A lower bound worked in full for triazene (H₂NNNH), (4e, 3o)

The model geometry is planar Cs, with these bond lengths in Å: N1–N2 1.32; N2–N3 1.24; N1–H1 1.02; N1–H2 1.01; N3–H3 1.04. Angles: N3–N2–N1 120°, H1–N1–N2 122°, H2–N1–N2 117°, H3–N3–N2 112°. Dihedrals: N3–N2–N1–H1 0°, H3–N3–N2–N1 0°. H is the Coulomb Hamiltonian of 4 electrons in the 3 natural orbitals of a ¹A′ CASSCF/cc-pVDZ solution, with 10 inner orbitals (10 a′) kept full.

Orbitals (Cs labels; main atomic weights):
1 (a″): π(N1–N2); N1 2p 87%, N2 2p 12%
2 (a″): π(N2–N3); N3 2p 58%, N2 2p 37%
3 (a″): π*(N2–N3); N2 2p 49%, N3 2p 42%

With E_pq = Σ_σ a†_pσ a_qσ, and leaving out the constant energy of the nuclei and inner orbitals, H = Σ h_pq E_pq + ½ Σ (pq|rs)(E_pq E_rs − δ_qr E_ps). The integrals below, rounded to whole millihartrees (mEh), define this finite model, whose lower bounds say nothing about the continuum. Those not related to them by permutation symmetry are zero.
h₁₁ = −1703, h₂₂ = −1581, h₃₃ = −1294, h₁₂ = 99, h₁₃ = 29, h₂₃ = −82
(11|11) = 602, (22|22) = 527, (33|33) = 557, (11|22) = 309, (11|33) = 346, (22|33) = 526
(12|12) = 28, (13|13) = 47, (23|23) = 168
(11|12) = 41, (11|13) = 62, (11|23) = 84, (12|13) = 35, (12|22) = −40, (12|23) = −20, (12|33) = −43, (13|22) = −55, (13|23) = −15, (13|33) = −61, (22|23) = −42, (23|33) = −9

Enclose its lowest singlet energy E by a trial state and a certificate short enough to check.

Energy bounds are rounded outwards (lower ones down, upper ones up), and floors on eigenvalues are rounded down. Gaps come from the printed energies.

The determinant Φ with occupations |220⟩ has E₀ = 2h₁₁ + 2h₂₂ + (11|11) + (22|22) + 4(11|22) − 2(12|12) = −4259. These orthogonal functions have its spin:
E₃₂²Φ/2, with coupling to Φ (23|23) = 168, lies −2h₂₂ + 2h₃₃ − (22|22) + (33|33) − 4(11|22) + 4(11|33) + 2(12|12) − 2(13|13) = 714 above it
E₃₁²Φ/2, with coupling to Φ (13|13) = 47, lies −2h₁₁ + 2h₃₃ − (11|11) + (33|33) − 4(11|22) + 4(22|33) + 2(12|12) − 2(23|23) = 1361 above it
On Φ and these, H − E₀ has the lower triangle [0; 168, 714; 47, 28, 1361]. The coefficients 1, −0.22, −0.03 give E ≤ −4259 − 40.5879/1.0493 ≤ −4297.68. Full CI, which is numerically exact, gives E ≤ −4297.686, so the correlation energy E₀ − E is 38.686 mEh.

On 4 electrons, H is a sum over pairs of K = (h + h′)/3 + v, where h and h′ act on the pair's two electrons and v is their repulsion. A singlet has on average 3 singlet and 3 triplet pairs. Each costs at least K's lowest eigenvalue for its spin (the D condition). The normalized pair 11 has 2×(−1703)/3 + 602 = −533.3, and 12 has (−1703 − 1581)/3 + 309 ± 28. Here are K's blocks, as rounded lower triangles, each with a floor on its eigenvalues that was proved by exact elimination.
Singlet 11, 12, 13, 22, 23, 33: [−533.3; 104.7, −757.7; 101.4, 91.7, −606.0; 28.0, −9.9, −28.3, −527.0; 49.5, −65.3, −25.0, −98.1, −264.3; 47.0, −21.2, −72.6, 168.0, −51.4, −305.7] ≥ −823.6
Triplet 12, 13, 23: [−813.7; 21.7, −700.0; 25.3, 5.0, −600.3] ≥ −820.4
So E ≥ −3×823.6 − 3×820.4 = −4932.0, a gap of 1640% of the correlation energy.

Holes give the Q condition. The full shell has the Fock elements F₁₁ = −1703 + 602 + 2×309 − 28 + 2×346 − 47 = 134, F₂₂ = −1581 + 527 + 2×309 − 28 + 2×526 − 168 = 420, F₃₃ = −1294 + 557 + 2×346 − 47 + 2×526 − 168 = 792, F₁₂ = 29 and F₁₃ = −60, and the energy tr(h + F) = −3232. Its 2 holes have −F for h and the same repulsion, and form one singlet pair.
Singlet 11, 12, 13, 22, 23, 33: [334.00; 16.97, −217.00; 172.53, 119.00, −533.00; 28.00, −97.58, −28.28, −313.00; 49.50, −15.00, −87.00, −59.40, −518.00; 47.00, −21.21, −1.41, 168.00, −12.73, −1027.00] ≥ −1065.69
So E ≥ −3232 − 1065.69 = −4297.69, which is exact but for rounding, since any state of one pair is allowed.